Sharing the field among bonds: the XYZ model in a field on an infinite decorated chain of three sites per cell

Each site has a spin ½ with Pauli matrices X, Y, Z, and a string is a product of these. H is the sum of h over all shifts of the site numbers by multiples of 3. Enclose the ground-state energy per cell, e₀, for
  (a) h = −7X₁X₃ + Y₁Y₃ + 2Z₁Z₃ − 9X₂X₃ − Y₂Y₃ − 7X₂X₅ + Y₂Y₅ + 2Z₂Z₅ − 3Z₁ − 9Z₂ − 6Z₃
  (b) h = −7X₁X₃ − 2Y₁Y₃ + 2Z₁Z₃ − 8X₂X₃ − 3Y₂Y₃ + Z₂Z₃ − 10X₂X₅ − 5Y₂Y₅ − Z₂Z₅ − 6Z₁ − 18Z₂ − 12Z₃
  (c) h = 4X₁X₃ − 3X₂X₃ − 2X₂X₅ − Z₁ − Z₂ − Z₃
  (d) h = −4X₁X₃ − Y₁Y₃ − 4X₂X₃ − Y₂Y₃ − 4X₂X₅ − Y₂Y₅ − 2Z₁ − 6Z₂ − 4Z₃

Bounds are rounded outwards (lower ones down, upper ones up). Percentages come from the rounded numbers as printed.

(a) Giving each term its own lowest eigenvalue, e₀ ≥ −48. On one bond, ZZ = q = ±1 is conserved, so YY = −qXX and the second Z is q times the first. That leaves two anticommuting strings, so xXX + yYY + zZZ with fields −b and −b′ has the lowest level qz − √((x − qy)² + (b + qb′)²), listed below for q = 1 and then −1. Each site's field may be divided among its bonds so as to raise the total. Split h, up to shifts, into the left sides of
  −7X₁X₃ + Y₁Y₃ + 2Z₁Z₃ − 3Z₁ − 3Z₃ ≥ min(2 − √(8² + 6²), −2 − √(6² + 0²)) = −8
  −9X₂X₃ − Y₂Y₃ − 3Z₂ − 3Z₃ ≥ min(−√(8² + 6²), −√(10² + 0²)) = −10
  −7X₂X₅ + Y₂Y₅ + 2Z₂Z₅ − 3Z₂ − 3Z₅ ≥ −8
So e₀ ≥ −26.

Both values of q tie on every bond, as these fields are tuned to make a product state exact. With ⟨Z⟩ = 1/3 and ⟨X⟩ = 2√2/3 on every site, ⟨h⟩ = −23·(8/9) + 4·(1/9) − 18·(1/3) = −26. The bounds meet, so e₀ = −26.

(b) Term by term, e₀ ≥ −75. Split h, up to shifts, into the left sides of
  −7X₁X₃ − 2Y₁Y₃ + 2Z₁Z₃ − 6Z₁ − 6Z₃ ≥ min(2 − √(5² + 12²), −2 − √(9² + 0²)) = −11
  −8X₂X₃ − 3Y₂Y₃ + Z₂Z₃ − 6Z₂ − 6Z₃ ≥ min(1 − √(5² + 12²), −1 − √(11² + 0²)) = −12
  −10X₂X₅ − 5Y₂Y₅ − Z₂Z₅ − 6Z₂ − 6Z₅ ≥ min(−1 − √(5² + 12²), 1 − √(15² + 0²)) = −14
So e₀ ≥ −37.

With ⟨Z⟩ = 2/3 and ⟨X⟩ = √5/3 on every site, ⟨h⟩ = −25·(5/9) + 2·(4/9) − 36·(2/3) = −37. The bounds meet, so e₀ = −37.

(c) Term by term, e₀ ≥ −12. Split h, up to shifts, into the left sides of
  4X₁X₃ − Z₁ ≥ min(−√(4² + 1²), −√(4² + 1²)) = −√17
  −3X₂X₃ − Z₃ ≥ min(−√(3² + 1²), −√(3² + 1²)) = −√10
  −2X₂X₅ − (1/2)Z₂ − (1/2)Z₅ ≥ min(−√(2² + 1²), −√(2² + 0²)) = −√5
So e₀ ≥ −√5 − √10 − √17 ≥ −9.5215.

For an upper bound, take these blocks side by side (unnormalized, with Z = 1 on ↑), repeated every three sites:
  4|↑⟩ − 3|↓⟩ on site 1, with ⟨X₁⟩ = −24/25, ⟨Z₁⟩ = 7/25
  7|↑↑⟩ + 6|↑↓⟩ + 6|↓↑⟩ + 5|↓↓⟩ on sites 2 and 3, with ⟨X₂⟩ = ⟨X₃⟩ = 72/73, ⟨Z₂⟩ = ⟨Z₃⟩ = 12/73, ⟨X₂X₃⟩ = 71/73
A term's mean is the product of its parts' means in the blocks. This gives ⟨h⟩ = 4·(−24/25)·(72/73) − 3·(71/73) − 2·(72/73)·(72/73) − 7/25 − 12/73 − 12/73 ≤ −9.2595.

Hence −9.5215 ≤ e₀ ≤ −9.2595, a gap of 2.8% of the trial energy's depth below the spectrum's mean (at 0). A ring of 12 sites gives −9.271 (uncertified).

(d) Term by term, e₀ ≥ −27. Split h, up to shifts, into the left sides of
  −4X₁X₃ − Y₁Y₃ − 2Z₁ − 2Z₃ ≥ min(−√(3² + 4²), −√(5² + 0²)) = −5
  −4X₂X₃ − Y₂Y₃ − 2Z₂ − 2Z₃ ≥ −5
  −4X₂X₅ − Y₂Y₅ − 2Z₂ − 2Z₅ ≥ −5
So e₀ ≥ −15.

With ⟨Z⟩ = 1/2 and ⟨X⟩ = √3/2 on every site, ⟨h⟩ = −12·(3/4) − 12·(1/2) = −15. The bounds meet, so e₀ = −15.